Pairing of 22 active electrons in shells of a cubic grain: quasi-spin bounds

Above seven frozen levels, the model keeps four levels at ε = 0, 1, 3, 4 (in model units), with room for 3, 3, 6, 3 time-reversed pairs. Of the 22 electrons, one in level 2 and one in level 4 stay unpaired (seniority 2), and their fixed energy 5 is left out. With p_j pairs in level j, and S₊ = Σ S_j₊ creating a pair in any state,
H = 2 p₂ + 6 p₃ + 8 p₄ − G S₊S₋, G = 0.3.
Bound the lowest energy E in this sector.

Bounds are rounded outwards (lower ones down, upper ones up), and the terms that go into them to the safe side. Gaps come from the printed numbers, unless stated otherwise.

Blocking leaves Ω = 3, 2, 6, 2 places for 10 pairs. The levels are quasi-spins 3/2, 1, 3, 1, with S_j₊S_j₋ = p_j(Ω_j − p_j + 1). The Fermi sea p = (3, 2, 5, 0) gives E ≤ 34 − 0.3·(3·1 + 2·1 + 5·2) = 29.5. The total quasi-spin is ≤ 13/2, so its Casimir gives S₊S₋ ≤ 10·4 = 40 and E ≥ 34 − 0.3·40 = 22. The state φ that attains 40 fills each level to 10/13, and has energy (10/13)·56 − 12 ≤ 31.077.

Hole pairs as bosons. The full levels have Σ 2ε_jΩ_j = 56, and S₊S₋ = S₋S₊ + 7. Since Ω_j − p_j ≥ S_j₋S_j₊/Ω_j, Cauchy–Schwarz shows that each of the 3 missing pairs takes away at most z, for any z > 8 with G Σ Ω_j/(z − 2ε_j) ≤ 1. At z = 9.7287 that sum is 0.3·(3/9.7287 + 2/7.7287 + 6/3.7287 + 2/1.7287) < 1, so E ≥ 56 − 2.1 − 3·9.7287 ≥ 24.713.

Two-level pieces. Write H as a sum of three pieces, each with one step of the spectrum and a share of G, so that E is at least the sum of their minima. With q pairs above level k, a piece is tridiagonal in q, for two quasi-spins that Perron–Frobenius makes maximal.
k | piece | quasi-spins | q | lowest ≥
1 | 2 q − 0.009 S₊S₋ | 3/2, 5 | 7 to 10 | 13.7181
2 | 4 q − 0.156 S₊S₋ | 5/2, 4 | 5 to 8 | 15.5618
3 | 2 q − 0.135 S₊S₋ | 11/2, 1 | 0 to 2 | −3.3654
Piece 1 has diagonal (13.721, 15.748, 17.811, 19.91) and off-diagonal −0.009·(√72, √72, √30). Shifted by −13.7181, its pivots are 0.00290, 0.0189, 3.78, 6.2 > 0.
Piece 2 has diagonal (16.1, 19.944, 24.412, 29.504) and off-diagonal −0.156·(√90, √112, √72). Shifted by −15.5618, its pivots are 0.538, 0.313, 0.132, 0.66 > 0.
Piece 3 has diagonal (−2.7, −1.915, −0.59) and off-diagonal −0.135·(√40, √54). Shifted by 3.3654, its pivots are 0.665, 0.355, 0.0017 > 0.
Summing all three, E ≥ 25.914.

Cauchy–Schwarz. Here the hole ordering S₊S₋ = S₋S₊ + 7 does better. With weights w = 0.11, 0.1, 0.53, 0.26 of sum 1, S₋S₊ ≤ Σ S_j₋S_j₊/w_j, so H ≥ Σ f_j(p_j) − 2.1 with convex f_j:
f₁ = −(0.3/0.11)(p + 1)(3 − p), increments −2.727, 2.727, 8.182
f₂ = 2 p − (0.3/0.1)(p + 1)(2 − p), increments 2.000, 8.000
f₃ = 6 p − (0.3/0.53)(p + 1)(6 − p), increments 3.736, 4.868, 6.000, 7.132, 8.264, 9.396
f₄ = 8 p − (0.3/0.26)(p + 1)(2 − p), increments 8.000, 10.308
The 10 smallest increments end at 8.182 (next: 8.264) and give p = (3, 2, 4, 1), so E ≥ 0 + 4 + 18.3396 + 5.6923 − 2.1 ≥ 25.931.

Barta. No off-diagonal element of H is positive, so E is at least the least local energy Hψ/ψ of any ψ > 0. With the amplitude Π x_j^p_j on each placement of the 10 pairs, Hψ/ψ = Σ 2ε_j p_j − G[10 + (Σ p_j/x_j)(Σ (Ω_j − p_j) x_j)]. For x = 1, 0.794, 0.378, 0.186, the five lowest of the 18 fillings p and the highest are
(3, 2, 3, 2): 38 − 0.3·(10 + 24.2081·1.134) ≥ 26.764
(0, 2, 6, 2): 56 − 0.3·(10 + 29.1446·3) ≥ 26.769
(2, 0, 6, 2): 52 − 0.3·(10 + 28.625705·2.588) ≥ 26.775
(3, 2, 5, 0): 34 − 0.3·(10 + 18.7465·0.75) ≥ 26.782
(1, 1, 6, 2): 54 − 0.3·(10 + 28.8852·2.794) ≥ 26.788
(1, 2, 6, 1): 48 − 0.3·(10 + 24.7683·2.186) ≥ 28.756
So E ≥ 26.764.

The projected BCS state (S₁₊ + 0.77 S₂₊ + 0.32 S₃₊ + 0.16 S₄₊)¹⁰|blocked⟩/10! has a squared norm of about 7.17×10⁻⁵, the t¹⁰ coefficient of (1 + t)³ (1 + 0.5929 t)² (1 + 0.1024 t)⁶ (1 + 0.0256 t)². It has ⟨p⟩ ≈ 2.91, 1.90, 4.46, 0.739 and, from unrounded values, Σ 2ε_j⟨p_j⟩ ≤ 36.43914 and ⟨S₊S₋⟩ ≥ 31.24081, so E ≤ 36.43914 − 0.3·31.24081 ≤ 27.0669. Barta's least and greatest local energies Hψ/ψ for a converged ψ > 0 (18 components, 10 ms) give 27.0613 ≤ E ≤ 27.0614, with ⟨p⟩ ≈ 2.91, 1.90, 4.46, 0.730. That upper bound is a gain of 2.4386 on the sea, of which this projected state misses 0.23%.

The column G = 0.3 gives the gap from each lower bound above to 27.0614, as a share of that gain. The other two use their own gains, and retuned, unrounded bounds.
method | G = 0.075 | G = 0.3 | G = 1.2 | time
Casimir | 1518% | 208% | 35% | <1 ms
bosons | 166% | 96% | 26% | 80 ms
two-level pieces | 363% | 47% | 2.6% | 30 ms
Cauchy–Schwarz | 415% | 46% | 26% | 40 ms
Barta | 84% | 12% | 0.85% | 30 ms